Choosing N-representability conditions beyond P, Q and G: 6 electrons in 6 orbitals of the molecule N=CC=C[SiH3]

The molecule C₃H₇NSi (SMILES N=CC=C[SiH3], with its heavy atoms numbered from the left). Bond lengths in Å: C4–Si 1.88; C4–H9 1.08; Si–H11 1.46. We keep 6 electrons in 6 localized RHF/6-31G orbitals, and freeze the other 40. Filled in the mean field: 1 = σ(C4–H9), 2 = σ(C4–Si), 3 = σ(Si–H11). Empty: 4 = σ*(C4–Si), 5 = σ*(Si–H11), 6 = σ*(C4–H9).

H = Σ h_pq E_pq + ½ Σ (pq|rs)(E_pq E_rs − δ_qr E_ps), where E_pq = a_p†a_q + b_p†b_q, and a and b annihilate up and down electrons. Our bounds are for this finite model, defined by these rounded integrals, with h_pq = h_qp, (pq|rs) = (qp|rs) = (rs|pq) and all others zero. Repulsion integrals under 12 were replaced by their mean field. All energies are in millihartree.
h11 = −2508, h22 = −2555, h33 = −2025, h44 = −1716, h55 = −1422, h66 = −1623, h12 = −149, h13 = 18, h14 = −63, h15 = −7, h16 = −221, h23 = −65, h24 = −203, h25 = −21, h26 = −58, h34 = 93, h35 = −47, h36 = −13, h45 = 96, h46 = −49, h56 = 44
(11|11) = 683, (11|22) = 402, (11|33) = 172, (11|44) = 339, (11|55) = 197, (11|66) = 640, (22|22) = 598, (22|33) = 271, (22|44) = 471, (22|55) = 295, (22|66) = 409, (33|33) = 569, (33|44) = 296, (33|55) = 497, (33|66) = 174, (44|44) = 424, (44|55) = 310, (44|66) = 346, (55|55) = 475, (55|66) = 196, (66|66) = 649
(12|12) = 20, (14|14) = 14, (16|16) = 158, (24|24) = 108, (25|25) = 13, (26|26) = 22, (34|34) = 18, (35|35) = 123, (45|45) = 21, (46|46) = 16
(11|12) = 23, (11|15) = 34, (11|24) = 106, (11|25) = −20, (11|26) = 29, (11|34) = −16, (11|35) = 24, (11|45) = −16, (22|12) = 19, (22|14) = 20, (22|16) = 96, (22|24) = 91, (22|34) = −31, (22|35) = 45, (22|45) = −33, (33|14) = 12, (33|15) = −14, (33|16) = 23, (33|24) = −44, (33|25) = 30, (33|35) = −89, (33|36) = 13, (33|45) = −13, (44|14) = 14, (44|16) = 78, (44|24) = 51, (44|34) = −15, (44|35) = 42, (44|45) = −16, (55|14) = 12, (55|15) = −13, (55|16) = 24, (55|24) = −40, (55|25) = 21, (55|35) = −74, (66|12) = 15, (66|15) = 32, (66|24) = 114, (66|25) = −19, (66|26) = 21, (66|34) = −17, (66|35) = 23, (66|45) = −19
(12|14) = 13, (12|26) = 18, (12|46) = 13, (14|26) = 12, (14|46) = 12, (16|24) = 46, (16|56) = 13, (24|25) = −14, (26|46) = 17, (34|45) = 16

How cheaply can we bound the energy E of the lowest singlet to within 0.4? The variational 2-RDM (two-electron reduced density matrix) lower bound, or bootstrap, is a semidefinite program. Its unknowns are the one- and two-body moments (expectation values), and it minimizes ⟨H⟩ under conditions that the true state meets. The moments that it finds, the minimizer, need not be those of any state. They can be taken real, and averaged over spin rotations. We start with the sum rules ⟨N⟩ = 6, ⟨E_pq N⟩ = 6⟨E_pq⟩ and ⟨S²⟩ = 0, and with ⟨O†O⟩ ≥ 0 for every O that removes two electrons (the P condition), adds two (Q) or moves one (G). At each step we try further conditions, going on to larger ones, up to a limit, if none gains much. We shortlist them by their results, and from that list keep the cheapest that meets the target, or else the cheapest that gains at least half as much as the best.

For orbital 1, say, α1 = a1†a1, β1 = b1†b1, α1′ = 1 − α1, n1 = E11, m1 = 2 − n1, S1 is its spin, and z1, s1 and d1 project on zero, single and double occupation. A configuration lists the number of electrons in each orbital. The upper bound comes from a truncated configuration-interaction (CI) trial state, here multireference CISD (up to two electrons moved from 222000 or 220020), at −9024.400. Its main configurations, with their weights rounded down, are 222000 97.4%, 220020 0.89%, 022002 0.73%, 202200 0.62%, 112101 0.16%, 202110 0.02%. We build several such states with the help of full CI, which is affordable here, and pick one with a small error. Full CI also guides the search, by showing how much is left to gain. Numbers are computed in floating point unless they are called proved. Proved bounds are rounded outwards. Unproved energies and gains can be off by 1 in their last digit, as we round them so that they add up. Working uses the printed numbers, an expectation value given without working uses the unrounded moments, and a 0 may be a small number rounded.

Step 1. P, Q and G give −9026.198, which leaves a gap of 1.798. We show a few of the moments, rounded, in units of 10⁻⁴. We mostly pick ones that differ a lot from the trial state's, or that a test below depends on.
moment | meaning | trial state | minimizer
z2 | σ(C4–Si) empty | 66 | 79
m1m3 | holes in σ(C4–H9) times holes in σ(Si–H11) | 3 | 227
m1n6 | holes in σ(C4–H9) times electrons in σ*(C4–H9) | 317 | 346
m2n6 | holes in σ(C4–Si) times electrons in σ*(C4–H9) | 21 | 71
m3n6 | holes in σ(Si–H11) times electrons in σ*(C4–H9) | 3 | 232
S2·S6 | spin correlation of σ(C4–Si) and σ*(C4–H9) | 4 | 8
E61² | a pair from σ(C4–H9) to σ*(C4–H9) | −1714 | −1787
Against the trial state, the minimizer changes the terms of H that move no electrons by +2.67. Among the others, it saves most on moving a pair from σ(C4–H9) to σ*(C4–H9) (−1.15), then a pair from σ(C4–Si) to σ*(C4–Si) (−1.12), then two electrons from σ(C4–H9) and σ(C4–Si) to σ*(C4–Si) and σ*(C4–H9) (−0.71).
With K = n4 + n5 + n6 electrons excited, ⟨K(K − 1)⟩/⟨K⟩ would be 1 for double excitations alone. It is 1.02 in the trial state and 2.47 in the minimizer, whose excitations come in larger bunches.

Erdahl's T1 condition is ⟨O†O + OO†⟩ ≥ 0 for any sum O of products of three annihilators. The three-body terms cancel. T2 is like T1, but for products of a creator followed by two annihilators. The negative eigenvalues of the whole T1 matrix, over spin orbitals, add up to −778 in those units, with most weight on products of the orbitals 124 (7%), 336 (7%), 126 (7%) and 345 (6%). Those of T2 add up to −4182, led by 5†36 (5%), 3†15 (4%), 6†15 (4%) and 1†36 (4%).

To find the numbered tests, we scan thousands of simple inequalities at the minimizer, and pick a few that it breaks, favouring short ones with a large estimated gain. For contrast, we sometimes add one that it meets.

(1) The spin of σ(C4–Si) can't pair fully with σ(C4–H9) and σ*(C4–Si) at once. They have spin j ≤ 1, and its product with a spin ½ is at least −(j + 1)/2. So S2·(S1 + S4) ≥ −s2.
⟨s2 + S1·S2 + S2·S4⟩ = 12 + (−8) + (−9) = −5, which is impossible. The trial state gives 1.8. Mixing in 5/6.8 ≈ 74% of the trial state would repair it, so alone it can close at most that much of the gap.

(2) The spin of σ*(C4–H9) can couple to σ(C4–Si) only while that holds one electron, and S2·S6 is −¾ in a singlet and ¼ in a triplet. So S2·S6 ≤ ¼ s2.
⟨¼ s2 − S2·S6⟩ = ¼(12) − 8 = −5, which is impossible. The trial state gives 0.8.

(3) An odd number of electrons in σ(C4–H9), σ(C4–Si) and σ*(C4–H9) leaves a net spin. With Y = m1 + m2 − n6 − 1 and T = S1 + S2 + S6, Y + 2Tz is odd, so its square is at least 1, and averaging over rotations gives 3Y² + 4T² ≥ 3.
⟨Y²⟩ = ⟨1 − m1 − m2 + 3 n6 + 2 z1 + 2 z2 + 2 d6 + 2 m1m2 − 2 m1n6 − 2 m2n6⟩ = 10000 − 182 − 171 + 3(183) + 2(84) + 2(79) + 2(83) + 2(49) − 2(346) − 2(71) = 9952
⟨T²⟩ = ⟨¾ s1 + ¾ s2 + ¾ s6 + 2 S1·S2 + 2 S1·S6 + 2 S2·S6⟩ = ¾(14) + ¾(12) + ¾(16) + 2(−8) + 2(−10) + 2(8) = 11.5
⟨3Y² + 4T² − 3⟩ = 3(9952) + 4(11.5) − 30000 = −98, which is impossible. The trial state gives 1.9.

T2′ extends T2 by letting each of its two squares add its own single annihilators, on any of the same orbitals, to O. Braces limit O to some orbitals. Three sets in braces give the orbitals for each of O's three factors. Doublet or quartet limits O to that spin. We can ask that a few orbitals have a positive reduced density matrix, with only the electron numbers and spins that the other orbitals can complete. Its higher moments are new unknowns, shared with any other condition on those orbitals.
A condition's cost is its number of Lagrange multipliers: one for an equation or inequality, and r(r + 1)/2 for each spin block with r rows, which makes 2034 for P, Q and G. Its least eigenvalue is that of its matrix at the current minimizer, in the moments' units, with a row for each distinct product of operators. Its gain is the rise in the bound when we add it and solve again. A density matrix has a row for each allowed state. Higher moments are chosen to make the least eigenvalue as large as possible, even where kept conditions share them.
To search for good orbitals for a type of condition, we estimate the gains of many choices, solve with up to three of the most promising, and list the best. Other candidates may just take the orbitals of a numbered test. In all we solve with 15 conditions, and list 9.
condition | cost | least eigenvalue | gain
(1) alone | 1 | – | 0.046
(3) alone | 1 | – | 0.051
density matrix of {2,6} | 15 | −2.4 | 0.056
(2) for every choice of orbitals | 30 | – | 0.064
T2 on {2,6} | 39 | −4.8 | 0.026
(1) for every choice of orbitals | 60 | – | 0.053
quartet T2 on {2,4,6}†{1,4,6}{2,4,6} | 171 | −8.7 | 0.581
T1 on {4,6}{1,2,5}{1,4,6} | 281 | −12 | 0.647
T2′ on {1,2,4,5}†{1}{2,6} | 387 | −11 | 0.232
We keep quartet T2 on {2,4,6}†{1,4,6}{2,4,6}, and the gap falls to 1.217.

Step 2. The unit is now 10⁻⁵.
moment | meaning | trial state | minimizer
z1 | σ(C4–H9) empty | 752 | 805
m1m3 | holes in σ(C4–H9) times holes in σ(Si–H11) | 32 | 1939
m1n5 | holes in σ(C4–H9) times electrons in σ*(Si–H11) | 34 | 1994
m3n5 | holes in σ(Si–H11) times electrons in σ*(Si–H11) | 3642 | 3812
E61² | a pair from σ(C4–H9) to σ*(C4–H9) | −17136 | −17559
⟨K(K − 1)⟩/⟨K⟩ is 2.22, against 1.02 in the trial state.

The negative eigenvalues of T1 add up to −5170, led by 156 (8%), 234 (7%), 246 (7%) and 235 (7%). Those of T2 add up to −27521, led by 5†35 (4%), 3†15 (3%), 6†16 (3%) and 3†35 (3%).

(4) The spin of σ*(C4–Si) can couple to σ(C4–H9) only while that holds one electron. So S1·S4 ≤ ¼ s1.
⟨¼ s1 − S1·S4⟩ = ¼(165) − 62 = −20.75, which is impossible. The trial state gives 4.8. So alone it can close at most 20.75/25.55 ≈ 81% of the gap.

(5) This tests the amplitude for moving a pair from σ(C4–Si) to σ(Si–H11) with the T1 operators u = a3b3a5, v = a2b2a4 and w = a2b2a5, writing (u,v) for ⟨u†v + vu†⟩.
(u,u) = ⟨α3β3α5 + α3′β3′α5′⟩ = ⟨½ n5 + z3 − ½ m3n5⟩ = ½(1954) + 959 − ½(3812) = 30
(v,v) = ⟨α2β2α4 + α2′β2′α4′⟩ = ⟨½ n4 + z2 − ½ m2n4⟩ = ½(1651) + 739 − ½(3024) = 52.5
(w,w) = ⟨α2β2α5 + α2′β2′α5′⟩ = ⟨½ n5 + z2 − ½ m2n5⟩ = ½(1954) + 739 − ½(1238) = 1097
(u,v) = 0
(u,w) = ⟨a3†b3†b2a2⟩ = ⟨½ E32²⟩ = ½(527) = 263.5
(v,w) = ⟨a5†a4 − a5†a4α2′ − a5†a4β2′⟩ = ⟨½ E54 − ½ E54m2⟩ = ½(−186) − ½(−525) = 169.5
For O = 4u + 2v − w, (O,O) = 16(30) + 4(52.5) + 1097 + 16(0) − 8(263.5) − 4(169.5) = −999, which is impossible. The trial state gives 706. So alone it can close at most 999/1705 ≈ 59% of the gap.

(6) An orbital that is empty or doubly occupied acts as a spin ½ (Anderson's pseudospin), which adding a pair flips. W = ¼[(n4 − 1)(n5 − 1) + (E45² + E54²)] is a product of the pseudospins of σ*(C4–Si) and σ*(Si–H11). It is ¼ or −¾ if neither is singly occupied, and otherwise 0. So W ≤ ¼(1 − s4).
⟨¼(1 − s4) − W⟩ = ⟨¼ n5 + ½ d4 − ¼ n4n5 − ½ E54²⟩ = ¼(1954) + ½(721) − ¼(1246) − ½(549) = 263, so it holds. The trial state gives 635.

We solve with 15 conditions, and list 7.
condition | cost | least eigenvalue | gain
(4) alone | 1 | – | 0.017
(6) alone | 1 | – | 0.000
(5) alone | 1 | – | 0.066
T2 on {4,5} | 39 | −28 | 0.012
quartet T2 on {4,5}†{1,4,5,6}{2,4,5,6} | 210 | −116 | 0.163
T2′ on {4,5}†{3,4}{3,5} | 231 | −88 | 0.074
T1 on {2,3}{1,2,5}{3,4,5} | 396 | −112 | 0.301
We keep quartet T2 on {4,5}†{1,4,5,6}{2,4,5,6}, and the gap falls to 1.054.

Step 3. The unit is now 10⁻⁴.
moment | meaning | trial state | minimizer
z1 | σ(C4–H9) empty | 75 | 80
m1n5 | holes in σ(C4–H9) times electrons in σ*(Si–H11) | 3 | 206
n5n6 | electrons in σ*(Si–H11) times electrons in σ*(C4–H9) | 3 | 209
S1·S4 | spin correlation of σ(C4–H9) and σ*(C4–Si) | 4 | 7
E61² | a pair from σ(C4–H9) to σ*(C4–H9) | −1714 | −1759
⟨K(K − 1)⟩/⟨K⟩ is 2.07, against 1.02 in the trial state.

The negative eigenvalues of T1 add up to −420, led by 345 (10%), 126 (9%), 246 (9%) and 155 (7%). Those of T2 add up to −2249, led by 3†15 (5%), 5†36 (5%), 6†16 (4%) and 5†35 (4%).

(7) W = 2 S1·S6 − 3 S1·S4 vanishes unless σ(C4–H9) has an unpaired electron. If only orbital 6 has one too, W ≥ −3/2, and if only 4 has, W ≥ −¾. If both have, W is −¼ in the quartet and ¼ ± ½√19 in the doublets. So, rounding down, W ≥ −2 s1.
⟨2 s1 + 2 S1·S6 − 3 S1·S4⟩ = 2(18) + 2(−10) − 3(7) = −5, which is impossible. The trial state gives 5.2.

We solve with 20 conditions, and list 8.
condition | cost | least eigenvalue | gain
T2 on {2,3} | 39 | −1.7 | 0.005
density matrix of {1,4,6} | 105 | −0.33 | 0.054
quartet T2 on {1,2,3,5,6}†{1,6}{2,4,6} | 325 | −10 | 0.149
T1 on {2,3}{2,6}{1,2,4,5} | 380 | −12 | 0.096
T2′ on {1,2,5,6}†{1}{4,6} | 387 | −5.5 | 0.038
density matrices of {1,2,4}, {1,4,5}, {2,3,4} and {2,3,5} | 420 | −1.3 | 0.250
T2 on {1,2,3,5}†{1,2}{4,6} | 664 | −8.7 | 0.104
T1 on {1,2,3,4,5} | 875 | −15 | 0.353
We keep the density matrices of {1,2,4}, {1,4,5}, {2,3,4} and {2,3,5}, and the gap falls to 0.804.

Step 4.
moment | meaning | trial state | minimizer
m1n5 | holes in σ(C4–H9) times electrons in σ*(Si–H11) | 3 | 196
m1n6 | holes in σ(C4–H9) times electrons in σ*(C4–H9) | 317 | 333
n5n6 | electrons in σ*(Si–H11) times electrons in σ*(C4–H9) | 3 | 191
E61² | a pair from σ(C4–H9) to σ*(C4–H9) | −1714 | −1754
E61E42 | electrons from σ(C4–H9) to σ*(C4–H9) and from σ(C4–Si) to σ*(C4–Si) | −741 | −783
Against the trial state, the minimizer changes the terms of H that move no electrons by +1.99. Among the others, it saves most on moving a pair from σ(C4–H9) to σ*(C4–H9) (−0.64), then two electrons from σ(C4–H9) and σ(C4–Si) to σ*(C4–Si) and σ*(C4–H9) (−0.41), then a pair from σ(C4–Si) to σ*(C4–Si) (−0.39).
⟨K(K − 1)⟩/⟨K⟩ is 1.79, against 1.02 in the trial state.

The negative eigenvalues of T1 add up to −261, led by 246 (11%), 135 (11%), 126 (8%) and 155 (7%). Those of T2 add up to −1502, led by 6†16 (6%), 5†35 (6%), 3†15 (5%) and 1†16 (4%).

(8) This tests the amplitude for moving an electron from σ(C4–H9) to σ*(Si–H11) with the T1 operators u = a1b1a6, v = a1b5a6 and w = a2b2a6.
(u,u) = ⟨α1β1α6 + α1′β1′α6′⟩ = ⟨½ n6 + z1 − ½ m1n6⟩ = 2
(v,v) = ⟨α1β5α6 + α1′β5′α6′⟩ = ⟨½ m1 − ¼ m1n5 − ¼ m1n6 + ¼ n5n6 − ⅓ S1·S5 + ⅓ S1·S6 − ⅓ S5·S6⟩ = 2
(w,w) = ⟨α2β2α6 + α2′β2′α6′⟩ = ⟨½ n6 + z2 − ½ m2n6⟩ = 141
(u,v) = ⟨−b5†b1α1′ + b5†b1α6⟩ = ⟨−½ E51m1 + ⅓ E51n6 + ⅙ E61E56⟩ = −6
(u,w) = ⟨a2†b2†b1a1⟩ = ⟨½ E21²⟩ = 17
(v,w) = ⟨a1†b5†b2a2⟩ = ⟨½ E12E52⟩ = 1
For O = 9u + 8v − w, (O,O) = 81(2) + 64(2) + 141 + 144(−6) − 18(17) − 16(1) = −755, which is impossible. The trial state gives 150.

We solve with 16 conditions, and list 8.
condition | cost | least eigenvalue | gain
T2 on {1,2} | 39 | 4.4 | 0.000
T1 on {6}{1,2}{1,2,5} | 42 | −6.2 | 0.045
T2′ on {1,5,6}†{5}{1,6} | 192 | −3.2 | 0.020
quartet T2 on {1,2,5,6}†{1,5,6}{3,5,6} | 300 | −6.0 | 0.038
T1 on {4,6}{1,5,6}{1,2,5,6} | 396 | −6.2 | 0.107
T1 on {1,2,4,5,6} | 875 | −9.0 | 0.223
T1 on {1,3}{1,3,4,5}{1,2,3,4,6} | 925 | −7.2 | 0.106
quartet T2 on {1,2,3,6}†{1,3,4,5,6}{2,3,4,5,6} | 1830 | −11 | 0.172
We keep T1 on {1,2,4,5,6}, and the gap falls to 0.581.

Step 5.
moment | meaning | trial state | minimizer
m1m3 | holes in σ(C4–H9) times holes in σ(Si–H11) | 3 | 169
m1n5 | holes in σ(C4–H9) times electrons in σ*(Si–H11) | 3 | 170
m3n6 | holes in σ(Si–H11) times electrons in σ*(C4–H9) | 3 | 167
E42² | a pair from σ(C4–Si) to σ*(C4–Si) | −1571 | −1613
E61² | a pair from σ(C4–H9) to σ*(C4–H9) | −1714 | −1747
⟨K(K − 1)⟩/⟨K⟩ is 1.68, against 1.02 in the trial state.

The negative eigenvalues of T1 add up to −96, led by 345 (12%), 126 (10%), 246 (9%) and 156 (8%). Those of T2 add up to −677, led by 5†35 (10%), 6†16 (8%), 3†35 (5%) and 5†55 (5%).

(9) This tests the amplitude for moving an electron from σ(C4–H9) to σ(Si–H11) with the T1 operators u = a1a5a6, v = a3a5a6 and w = a2a4a5.
(u,u) = ⟨α1α5α6 + α1′α5′α6′⟩ = ⟨½ m1 − ¼ m1n5 − ¼ m1n6 + ¼ n5n6 + ⅓ S1·S5 + ⅓ S1·S6 + ⅓ S5·S6⟩ = 1
(v,v) = ⟨α3α5α6 + α3′α5′α6′⟩ = ⟨½ m3 − ¼ m3n5 − ¼ m3n6 + ¼ n5n6 + ⅓ S3·S5 + ⅓ S3·S6 + ⅓ S5·S6⟩ = 2
(w,w) = ⟨α2α4α5 + α2′α4′α5′⟩ = ⟨½ m2 − ¼ m2n4 − ¼ m2n5 + ¼ n4n5 + ⅓ S2·S4 + ⅓ S2·S5 + ⅓ S4·S5⟩ = 3
(u,v) = ⟨−a3†a1 + a3†a1α5 + a3†a1α6⟩ = ⟨−½ E31 + ⅙ E31n5 + ⅙ E31n6 − ⅙ E51E35 − ⅙ E61E36⟩ = 2
(u,w) = ⟨−a1†a6†a4a2⟩ = ⟨−⅙ E12E64 + ⅙ E62E14⟩ = 2
(v,w) = ⟨−a3†a6†a4a2⟩ = ⟨−⅙ E32E64 + ⅙ E62E34⟩ = 0
For O = 3u − 2v − w, (O,O) = 9(1) + 4(2) + 3 − 12(2) − 6(2) + 4(0) = −16, which is impossible. The trial state gives 10.1.

We solve with 11 conditions, and list 8.
condition | cost | least eigenvalue | gain
(9) with any coefficients | 6 | −1.2 | 0.004
T1 on {5}{4,6}{1,2,3} | 99 | −2.5 | 0.007
density matrix of {1,3,4,5} | 860 | −1.3 | 0.116
T1 on {2,3,4,5,6} | 875 | −1.4 | 0.052
T2′ on {1,2,3,4}†{3,5}{1,2,5} | 1695 | −31 | 0.061
all of T1 | 2695 | −4.7 | 0.155
T2′ on {1,2,3,4}†{1,2,5}{3,5,6} | 3768 | −32 | 0.081
quartet T2 | 4095 | −4.9 | 0.165
We keep the density matrix of {1,3,4,5}, and the gap falls to 0.465.

Step 6. The unit is now 10⁻⁵.
moment | meaning | trial state | minimizer
m2 | holes in σ(C4–Si) | 1524 | 1606
n4 | electrons in σ*(C4–Si) | 1507 | 1594
m3n6 | holes in σ(Si–H11) times electrons in σ*(C4–H9) | 34 | 94
E42² | a pair from σ(C4–Si) to σ*(C4–Si) | −15712 | −16125
E61² | a pair from σ(C4–H9) to σ*(C4–H9) | −17136 | −17451

The negative eigenvalues of T2 add up to −1303, led by 2†26 (5%), 2†35 (4%), 2†12 (4%) and 2†24 (4%).

Three-positivity is ⟨O†O⟩ ≥ 0 for every O with terms of degree one and three, with the three-body moments as new unknowns.
We solve with 5 conditions, and list 3.
condition | cost | least eigenvalue | gain
quartet T2 on {1,2,3,4,5}†{1,3,4,5,6}{2,3,4,5,6} | 2850 | −19 | 0.096
three-positivity on {1,2,4,6} | 5732 | −14 | 0.059
T2′ on {1,2,4,6}†{1,2,4,6}{2,4,5,6} | 6073 | −25 | 0.084
We keep quartet T2 on {1,2,3,4,5}†{1,3,4,5,6}{2,3,4,5,6}, and the gap falls to 0.369.

These six additions cost 5386, and meet the target. Leaving out each addition in turn would lose 0.000, 0.000, 0.011, 0.035, 0.068 and 0.096. So the density matrices of {1,2,4}, {1,4,5}, {2,3,4} and {2,3,5}, the costliest that the target can spare, could now be dropped, which would save 420 and leave a gap of 0.380. For comparison, P, Q and G would leave 0.449 with all of T1 at a cost of 2695, or 0.250 with all of T2′ at a cost of 30201.

For the conditions that we kept, the Lagrange multipliers write H as a constant plus terms with nonnegative expectation values (a sum-of-squares certificate, too long to print). Rounding them and the trial state, checking in exact arithmetic and rounding the result outwards proves −9024.770 ≤ E ≤ −9024.400.
Evaluating the certificate in the trial state shows where the remaining gap is, rounded so as to add up: 0.036 in P, 0.055 in Q, 0.229 in G, 0.006 in the density matrices of {1,2,4}, {1,4,5}, {2,3,4} and {2,3,5}, 0.008 in T1 on {1,2,4,5,6}, 0.008 in the density matrix of {1,3,4,5} and 0.027 in quartet T2 on {1,2,3,4,5}†{1,3,4,5,6}{2,3,4,5,6}. The other conditions have under 0.001 each. Full CI gives −9024.640, so 0.240 of the gap is the trial state's own error.